The order of the levels of a sum of two powers

In the continuum in three dimensions, H = −∇² + V(r) (ħ = 1, mass ½), with V(r) = r − 0.2/r. A level's label starts with its number of radial nodes plus one. In what order do the lowest levels come, and how short a proof does each step have?

Bounds are rounded outwards (lower ones down, upper ones up), and each staircase's heights away from the curve that it bounds, sometimes with an extra margin. Gaps between levels come from the printed numbers.

At a fixed energy ε, w = √r times the radial function obeys w″ = Qw in the variable ln r, with Q = (ℓ + ½)² + r²(V − ε). By Sturm's theorem its zeros count the sector's levels below ε, and raising Q can only remove zeros. So a staircase above Q can prove that one level is below ε, and a staircase below Q that the next is above. The table lists consecutive levels from a validated integration, with the running number of states, not counting spin. It then gives the uncertified kinetic energy, the gap to the next level, between the middles of their intervals and relative to the lower one's kinetic energy, a separating ε, and the fewest steps found for the two staircases, with at most 60 each and round radii.

level | E between | states | ⟨T⟩ | gap | ε | steps
1s | 2.1673 and 2.1674 | 1 | 0.839 | 130% | 2.9 | 5 + 4
1p | 3.257 and 3.258 | 4 | 1.16 | 61% | 3.6 | 8 + 11
2s | 3.970 and 3.971 | 5 | 1.40 | 14% | 4.11 | 42 + 28
1d | 4.170 and 4.171 | 10 | 1.44 | 44% | 4.4 | 11 + 9
2p | 4.801 and 4.802 | 13 | 1.66 | 11% | 4.93 | 36 + 27
1f | 4.986 and 4.987 | 20 | 1.71 | 26% | 5.1 | 18 + 20
3s | 5.425 and 5.426 | 21 | 1.87 | 7.4% | – | none found
2d | 5.563 and 5.564 | 26 | 1.90 | 9.3% | 5.69 | 32 + 29
1g | 5.739 and 5.740 | 35 | 1.95 | – | – | –

Three of these pairs of staircases are written out below. On a step of height ±k², let a be k times its length in ln r. Then y = w′/w becomes k(y + k tanh a)/(k + y tanh a) for +k², and k(y − k tan a)/(k + y tan a) for −k². A finite first step starts w at y = k, and the last step adds a zero if it's entered with y < −k. A wall is an infinitely high step, which starts w at zero or ends the count. Each row gives the radius where a step ends, its height (proved in interval arithmetic), a, the new y and the zeros so far. The proof itself uses unrounded a and y.

For 1p < 3.6, Q = 2.25 − 0.2r − 3.6r² + r³, and a staircase above Q must give at least one zero:
r | height | a | y | zeros
0.8 | 2.26 | – | 1.503 | 0
1.15 | 0.3 | 0.1988 | 1.047 | 0
1.45 | −1.21 | 0.2550 | 0.6091 | 0
1.8 | −2.56 | 0.3460 | 0.02851 | 0
2.95 | −3.94 | 0.9806 | −2.873 | 0
3.6 | 1.54 | 0.2471 | −5.857 | 0
4.7 | 25.61 | 1.349 | 125.6 | 1
∞ | wall | – | – | 1

For 2s > 3.6, Q = 0.25 − 0.2r − 3.6r² + r³, and a staircase below Q must give at most one zero:
r | height | a | y | zeros
0.15 | 0.14 | – | 0.3742 | 0
0.295 | −0.1 | 0.2139 | 0.2430 | 0
0.44 | −0.45 | 0.2682 | 0.05336 | 0
0.59 | −0.92 | 0.2814 | −0.2203 | 0
0.75 | −1.51 | 0.2949 | −0.6277 | 0
0.96 | −2.38 | 0.3808 | −1.488 | 0
1.25 | −3.68 | 0.5064 | −4.478 | 0
3.3 | −7.15 | 2.596 | −1.415 | 1
3.9 | −3.68 | 0.3205 | −2.717 | 1
4.7 | 4.03 | 0.3746 | −3.875 | 1
∞ | 23.6 | – | k ≈ 4.858 | 1

For 1d < 4.4, Q = 6.25 − 0.2r − 4.4r² + r³, and a staircase above Q must give at least one zero:
r | height | a | y | zeros
1.1 | 6.26 | – | 2.502 | 0
1.5 | 2.04 | 0.4430 | 1.791 | 0
1.8 | −0.57 | 0.1376 | 1.269 | 0
2.1 | −2.53 | 0.2452 | 0.7262 | 0
2.45 | −4.31 | 0.3200 | 0.03422 | 0
3.4 | −5.94 | 0.7986 | −2.433 | 0
3.8 | −3.17 | 0.1980 | −3.845 | 0
4.2 | 1.89 | 0.1376 | −5.922 | 0
4.7 | 11.94 | 0.3887 | −12.70 | 0
6.1 | 68.29 | 2.155 | 9.385 | 1
∞ | wall | – | – | 1

For 2p > 4.4, Q = 2.25 − 0.2r − 4.4r² + r³, and a staircase below Q must give at most one zero:
r | height | a | y | zeros
0.59 | 0.8 | – | 0.8944 | 0
0.85 | −0.5 | 0.2582 | 0.5305 | 0
1.1 | −2 | 0.3646 | −0.008128 | 0
1.35 | −3.6 | 0.3886 | −0.7863 | 0
1.7 | −5.9 | 0.5599 | −2.897 | 0
4 | −11 | 2.838 | −1.458 | 1
4.8 | −5 | 0.4077 | −3.374 | 1
6.1 | 10.5 | 0.7766 | −3.927 | 1
∞ | 64.2 | – | k ≈ 8.012 | 1

For 1f < 5.1, Q = 12.25 − 0.2r − 5.1r² + r³, and a staircase above Q must give at least one zero:
r | height | a | y | zeros
1.25 | 12.26 | – | 3.501 | 0
1.6 | 5.99 | 0.6042 | 2.721 | 0
1.85 | 2.98 | 0.2506 | 2.267 | 0
2.05 | 0.76 | 0.08949 | 1.903 | 0
2.25 | −0.97 | 0.09168 | 1.539 | 0
2.45 | −2.62 | 0.1378 | 1.162 | 0
2.65 | −4.14 | 0.1597 | 0.7637 | 0
2.85 | −5.48 | 0.1703 | 0.3419 | 0
3.1 | −6.59 | 0.2158 | −0.2147 | 0
3.7 | −7.58 | 0.4871 | −1.745 | 0
4 | −6.14 | 0.1932 | −2.586 | 0
4.3 | −3.4 | 0.1334 | −3.490 | 0
4.6 | 0.76 | 0.05879 | −4.496 | 0
4.9 | 6.47 | 0.1607 | −5.695 | 0
5.3 | 16.81 | 0.3217 | −7.783 | 0
5.9 | 38.92 | 0.6691 | −15.26 | 0
7.4 | 136.72 | 2.649 | 12.61 | 1
∞ | wall | – | – | 1

For 3s > 5.1, Q = 0.25 − 0.2r − 5.1r² + r³, and a staircase below Q must give at most two zeros:
r | height | a | y | zeros
0.077 | 0.2 | – | 0.4472 | 0
0.15 | 0.1 | 0.2109 | 0.3964 | 0
0.24 | −0.1 | 0.1486 | 0.2939 | 0
0.31 | −0.3 | 0.1402 | 0.2014 | 0
0.4 | −0.6 | 0.1974 | 0.04413 | 0
0.52 | −1.1 | 0.2752 | −0.2490 | 0
0.62 | −1.6 | 0.2225 | −0.5601 | 0
0.72 | −2.2 | 0.2218 | −0.9779 | 0
0.82 | −2.8 | 0.2176 | −1.548 | 0
0.95 | −3.7 | 0.2831 | −2.751 | 0
1.15 | −5.3 | 0.4398 | −8.764 | 0
1.75 | −10.4 | 1.354 | 2.064 | 1
2.05 | −13 | 0.5705 | −0.1822 | 1
2.4 | −15.8 | 0.6266 | −3.165 | 1
4.2 | −20.1 | 2.509 | 0.08082 | 2
4.6 | −16.5 | 0.3695 | −1.481 | 2
5 | −11.3 | 0.2803 | −2.804 | 2
5.5 | −3.3 | 0.1731 | −4.277 | 2
6.2 | 11.2 | 0.4009 | −5.848 | 2
∞ | 41.2 | – | k ≈ 6.419 | 2